A ground-state bootstrap for a spin-½ chain with XIZ, ZX and X terms

Each site n ∈ ℤ has a spin ½, with Pauli matrices Xₙ, Yₙ, Zₙ, and

H = Σₙ [−XₙZₙ₊₂ + 0.5 ZₙXₙ₊₁ − 1.5 Xₙ].

Without a trial state, bound ⟨XₙZₙ₊₂⟩ and the energy per site, e, in every translation-invariant ground state.

Bounds are rounded outwards (lower ones down, upper ones up). Widths and percentages come from the printed bounds.

A ground state is stationary and no local operator A can lower its energy, so ⟨[H, A]⟩ = 0 and ⟨A†[H, A]⟩ ≥ 0. Here

[H, Xₙ] = 2i(0.5YₙXₙ₊₁ − Xₙ₋₂Yₙ),
[H, Yₙ] = 2i(−1.5Zₙ + 0.5Zₙ₋₁Zₙ − 0.5XₙXₙ₊₁ + Xₙ₋₂Xₙ − ZₙZₙ₊₂),
[H, Zₙ] = 2i(1.5Yₙ − 0.5Zₙ₋₁Yₙ + YₙZₙ₊₂).

A semidefinite program over locally translation-invariant density matrices on four spins gives only ⟨XₙZₙ₊₂⟩ ≥ −1. Each line adds one equation, or the real part of one inequality, rescaled and with its strings translated to the origin. It was picked for its gain and brevity, from up to 12 violated ones tried at that step. Its value at the previous optimum and the program's new bound follow.
- A = 2X₁Y₂ + iX₁Z₂: ⟨15X₁ − 8Z₁ − 4Z₁X₂ + 28X₁Z₃ − 8X₁Z₃X₄⟩ ≥ 12 (was −28.00), and now ⟨XₙZₙ₊₂⟩ ≥ −0.331.
- A = Y₁: ⟨3Z₁ + X₁X₂ − Z₁Z₂ − 2X₁X₃ + 2Z₁Z₃⟩ = 0 (was −1.64), and now ⟨XₙZₙ₊₂⟩ ≥ −0.181.
- A = X₁ + 2iY₂ − 2Z₂: ⟨24X₁ − 8Z₁ + 6X₁Z₂ + 4Y₁Y₂ − 13Z₁X₂ + 26X₁Z₃ − 2X₁X₂X₃ + 4X₁Z₂Z₄ − 4X₁Y₃Y₄⟩ ≥ 24 (was 17.03), and now ⟨XₙZₙ₊₂⟩ ≥ 0.049.
- A = Y₁ + iZ₁: ⟨6X₁ − 2Z₁ − 3Z₁X₂ + 6X₁Z₃⟩ ≥ 6 (was 5.59), and now ⟨XₙZₙ₊₂⟩ ≥ 0.124.

Starting afresh from e ≤ 1.626:
- A = Y₁Z₂ + iZ₁Z₂: ⟨12X₁ − 2Z₁ − 6X₁X₂ − 3Z₁X₂ + 10X₁Z₃ − 4X₁X₂Z₄⟩ ≥ 6 (was −21.18), and now e ≤ 0.026.
- A = 2Y₂ + 2iZ₂ + X₁Y₂: ⟨15X₁ − 8Z₁ + 12X₁X₂ − 13Z₁X₂ + 30X₁Z₃ − 8X₁Z₄ + 8X₁X₂Z₃ − 4X₁Z₂X₃ + 8X₁X₂Z₄⟩ ≥ 24 (was −18.03), and now e ≤ −0.516.
- A = Y₁ + iZ₁: ⟨6X₁ − 2Z₁ − 3Z₁X₂ + 6X₁Z₃⟩ ≥ 6 (was 4.10), and now e ≤ −0.916.
No short condition was found that clearly improves ⟨XₙZₙ₊₂⟩ ≤ 1.

The state may be averaged over complex conjugation and over the Pauli strings that commute with H, which settles many equations. With the remaining ones that fit the window (for single strings A within it), and the inequalities of all A on k adjacent spins, the bounds are as follows. Widths are those of e, relative to the estimate |e| ≈ 1.59334 from the trial state below.

spins | k | equations | ⟨XₙZₙ₊₂⟩ | e | width / |e| | time
3 | 1 | 1 | 0.042 to 0.996 | −1.630 to −1.004 | 39% | 0.06 s
4 | 2 | 6 | 0.266 to 0.922 | −1.626 to −1.121 | 32% | 0.1 s
5 | 3 | 29 | 0.336 to 0.356 | −1.59434 to −1.572 | 1.4% | 2 s
6 | 3 | 121 | 0.338 to 0.354 | −1.59434 to −1.574 | 1.3% | 37 s

A matrix-product state of bond dimension 32 has ⟨XₙZₙ₊₂⟩ = 0.3472 and proves e ≤ −1.59334. On five spins:

conditions | ⟨XₙZₙ₊₂⟩
equations only | −0.596 to 0.596
equations, k = 1 | 0.220 to 0.532
equations, k = 2 | 0.293 to 0.504
equations, k = 3 | 0.336 to 0.356
e ≤ −1.59334 only | 0.318 to 0.391
equations, k = 3, e ≤ −1.59334 | 0.3460 to 0.3530

The interval from commutators, of width 0.020, is 3.7 times narrower than the one from the trial energy, of width 0.073. On five spins positivity alone gives e ≥ −1.59455, and commutators raise that to −1.59434, closing about 17% of its gap to −1.59334. Without a trial state, the best bounds are 0.338 ≤ ⟨XₙZₙ₊₂⟩ ≤ 0.354 and −1.59434 ≤ e ≤ −1.574. They come from the first table's row for six spins. The programs' certificates are not printed.